Cutting a seven-site cluster with 14 bonds into fragments: lower bounds in the Hubbard model

The seven sites have one orbital each, and the 14 bonds are 1–2–3–4–5, 1–3, 1–4, 1–5, 1–6, 1–7, 2–4, 2–5, 2–6, 4–6 and 4–7. The Hamiltonian is H = −t Σ hᵢⱼ + U Σ nᵢ↑nᵢ↓, where hᵢⱼ = Σσ (c†ᵢσ cⱼσ + h.c.) hops along a bond. Here t = 1 and U = 4, so energies are in units of t.

We bound E₀, the lowest energy of this finite lattice model with nine electrons, using interacting pieces of at most four sites.

Bounds are rounded outwards (lower ones down, upper ones up, after a tiny safety margin that can shift even round values), unless marked “about”. Gaps and percentages come from the printed numbers.

From above, the best determinant found gives 2.457 and a Lanczos vector of spin 1/2 over 735 determinants gives E₀ ≤ 1.852, with a hopping energy of −7.44. For a lower bound, put xᵢ = nᵢ − 1 and qᵢ = xᵢ²/2. Since Σxᵢ = 2, the on-site terms equal 4Σqᵢ + 4, and any multiple μ(Σxᵢ − 2) can be subtracted. If H is cut into pieces, E₀ is at least the sum of their lowest eigenvalues, each taken over all electron numbers N and spins S (Anderson's bound).

Start with the bonds. Each term is shared equally among those of the 14 pieces that contain it. Here μ = 4.2, which leaves a constant of 12.4. Like pieces share a row.

piece | how many | N, S | energy ≥
−h₁₂ + (2/3)q₁ + 0.8q₂ − 0.7x₁ − 0.84x₂ | 2 | 2, 0 | −1.671
−h₁₃ + (2/3)q₁ + (4/3)q₃ − 0.7x₁ − 1.4x₃ | 6 | 2, 0 | −1.635
−h₁₄ + (2/3)(q₁ + q₄) − 0.7(x₁ + x₄) | 1 | 2, 0 | −1.695
−h₁₇ + (2/3)q₁ + 2q₇ − 0.7x₁ − 2.1x₇ | 2 | 3, 1/2 | −1.799
−h₂₃ + 0.8q₂ + (4/3)q₃ − 0.84x₂ − 1.4x₃ | 3 | 3, 1/2 | −1.598

So E₀ ≥ 12.4 − 2×1.671 − 6×1.635 − 1.695 − 2×1.799 − 3×1.598 = −10.839. The pieces' ground states disagree: ⟨q₃⟩ is 0.208 in {1, 3} but 0.286 in {2, 3} (the symmetry-averaged trial state has 0.272). Moving a little of a term to the piece where it contributes the higher energy raises the sum.

The next table tunes the shares, then adds a free-electron piece that spans the whole graph (its minimum is −Σ|one-electron levels|), and then lets overlapping pieces trade terms Sᵢ·Sⱼ, xᵢxⱼ and longer hops that cancel in the sum. Each entry has its own tuned μ.

pieces | how many | sites in each | equal | tuned | free piece | trades | gap/hopping energy | seconds
bonds | 14 | 2 | −10.78 | −10.42 | 0.04 | 0.04 | 24% | 0.6
connected triples | 28 | 3 | −5.39 | −1.72 | 0.38 | 0.57 | 17% | 1.8
triangles | 11 | 3 | −2.51 | −1.72 | 0.38 | 0.38 | 20% | 0.7
connected sets of four | 31 | 4 | −2.41 | −0.11 | 0.51 | 0.96 | 12% | 4.0
fused triangles (joined in pairs where they share a bond) | 16 | 4 | −1.41 | −0.11 | 0.51 | 0.83 | 14% | 1.8

For the connected sets of four, the three steps remove 54%, 15% and 11% of the equal shares' gap. Without the free piece, the tuned bonds do worse than simply dropping U, which gives about −8.57.

Here is a whole certificate on the connected sets of four, with the shares from the column “free piece” rounded. Here μ = 2.02, which leaves a constant of 8.04. 17 pieces are left with no terms. Copies are images under the symmetries of H. A piece's slack is its mean in the symmetry-averaged trial state less its bound.

piece | copies | N, S | energy ≥ | slack
−0.01(h₁₂ + h₁₃ + h₂₄ + h₃₄) − 0.03h₂₃ + 0.01(q₁ + q₄) + 0.11q₂ + 0.31q₃ − 0.02x₂ − 0.17x₃ | 3 | 4, 0 | −0.041 | 0.016
−0.09h₁₂ − 0.04(h₁₃ + h₁₅) − 0.05(h₂₃ + h₂₅) + 0.3q₁ + 0.61q₂ + 0.84(q₃ + q₅) − 0.06x₁ − 0.18x₂ − 0.43(x₃ + x₅) | 6 | 5, 1/2 | −0.103 | 0.076
0.01(q₁ + q₄ + q₇) | 1 | 3, 1/2 or 3, 3/2 | −0.001 | 0.005
−0.04(h₁₃ + h₃₄) − 0.05h₁₄ − 0.21(h₁₇ + h₄₇) + 1.02(q₁ + q₄) + 0.33q₃ + 1.33q₇ − 0.33(x₁ + x₄) − 0.13x₃ − 0.56x₇ | 3 | 5, 1/2 | −0.218 | 0.116
0.01q₂ | 1 | 1, 1/2 | −0.001 | 0.002
−0.7(h₁₂ + h₂₄) − 0.87(h₁₃ + h₁₅ + h₁₆ + h₃₄ + h₄₅ + h₄₆) − 0.85h₁₄ − 0.37(h₁₇ + h₄₇) − 0.77(h₂₃ + h₂₅ + h₂₆) − 0.85(x₁ + x₄) − 0.88x₂ − 0.34x₇ | 1 | free | −6.186 | 0.533

So E₀ ≥ 8.04 − 3×0.041 − 6×0.103 − 0.001 − 3×0.218 − 0.001 − 6.186 = 0.457. The slacks of all copies add up to 1.392, which is this certificate's gap up to rounding, and 38% of that lies in the free piece. The best entry in the table of all the cuts gives 0.96 ≤ E₀ ≤ 1.852.